Spectral gap of wires joined as a wheel with four spokes

The wires are AC, AD, BE, DE of length 1; AB, AE, BC, CD of length 2. The Hamiltonian is −d²/dx², with ψ continuous and outgoing slopes that add up to zero at each vertex, so λ₁ = 0. Bound the gap λ₂. Does an extra wire raise it or lower it?

Bounds are rounded outwards (lower ones down, upper ones up). Percentages and ratios come from the printed bounds.

No single cut disconnects the graph, so rearrangement compares it with a ring of the same length 12: λ₂ ≥ π²/36 ≥ 0.274.

From above, take ψ linear on each wire, with A = −2, B = 8, C = −7, D = −4, E = 5.

wire | ℓ | ∫ψ′² | ∫ψ | ∫ψ²
AB | 2 | 50 | 6 | 104/3
AC | 1 | 25 | −9/2 | 67/3
AD | 1 | 4 | −3 | 28/3
AE | 2 | 49/2 | 3 | 38/3
BC | 2 | 225/2 | 1 | 38
BE | 1 | 9 | 13/2 | 43
CD | 2 | 9/2 | −11 | 62
DE | 1 | 81 | 1/2 | 7
all | 12 | 621/2 | −3/2 | 229

With its mean removed, λ₂ ≤ (621/2)/(229 − (−3/2)²/12) = 4968/3661 ≤ 1.358.

On all such functions, ∫ψ′² − 1.35∫ψ² has the diagonal (0.3, −0.25, −0.25, 0.7, 0.7) and the off-diagonals −1.225 for ℓ = 1 and −0.95 for ℓ = 2. Of its pivots 0.300, −3.26, 1.91, 0.295, 0.058, one is negative, so these functions' gap exceeds 1.35. The rest of a general ψ vanishes at the vertices, adds its energy without a cross term, and costs at least π²/4. By Cauchy–Schwarz, 1/λ₂ ≤ 1/1.35 + 4/π², so λ₂ ≥ 0.8725. Dividing the wires into equal elements, the same two arguments give:

length | nodes | lower | upper | width/upper | time
1 | 9 | 1.02 | 1.15 | 11% | 1 ms
1/2 | 21 | 1.041 | 1.070 | 2.7% | 1 ms
1/4 | 45 | 1.0455 | 1.0526 | 0.67% | 3 ms
1/8 | 93 | 1.0465 | 1.0483 | 0.17% | 6 ms

On a wire of length ℓ, a solution of energy k² is fixed by its end values, which allows an exact count. The number of levels below k² is Σ⌊kℓ/π⌋ plus the number of negative Gaussian pivots of the vertex matrix with diagonal Σ cot kℓ and off-diagonals −1/sin kℓ.

Here every kℓ is below π, so only the pivots count.

k | pivots, A to E | count
1.0231 | 0.190, −7.07, 1.53, 0.144, 0.0021 | 1
1.0232 | 0.190, −7.10, 1.53, 0.143, −0.0021 | 2

The count alone gives 1.04673 ≤ λ₂ ≤ 1.04694, and its lower bound is 3.8 times the first one.

An extra wire adds both a connection and some length. The same count is repeated for five of the ten pairs of vertices, starting where the trial ψ differs most.

added | ℓ | trial ψ at its vertices | new λ₂ ≥ | new λ₂ ≤ | change of midpoint
BC | 1 | 8, −7 | 1.0118 | 1.0119 | −3.3%
BC | 3 | 8, −7 | 0.73328 | 0.73329 | −30%
BC | 8 | 8, −7 | 0.20225 | 0.20226 | −81%
CE | 1 | −7, 5 | 1.0672 | 1.0673 | +2.0%
CE | 3 | −7, 5 | 0.90155 | 0.90157 | −14%
CE | 8 | −7, 5 | 0.20816 | 0.20817 | −80%
DE | 1 | −4, 5 | 1.0019 | 1.0020 | −4.3%
DE | 3 | −4, 5 | 0.68356 | 0.68358 | −35%
DE | 8 | −4, 5 | 0.19581 | 0.19582 | −81%
AC | 1 | −2, −7 | 1.0386 | 1.0387 | −0.78%
AC | 3 | −2, −7 | 0.76031 | 0.76032 | −27%
AC | 8 | −2, −7 | 0.20299 | 0.20300 | −81%
CD | 1 | −7, −4 | 0.96460 | 0.96461 | −7.9%
CD | 3 | −7, −4 | 0.70490 | 0.70491 | −33%
CD | 8 | −7, −4 | 0.20096 | 0.20097 | −81%

Among these, the largest rise is 2.0%, for CE of length 1, and the largest fall is 81%, for DE of length 8.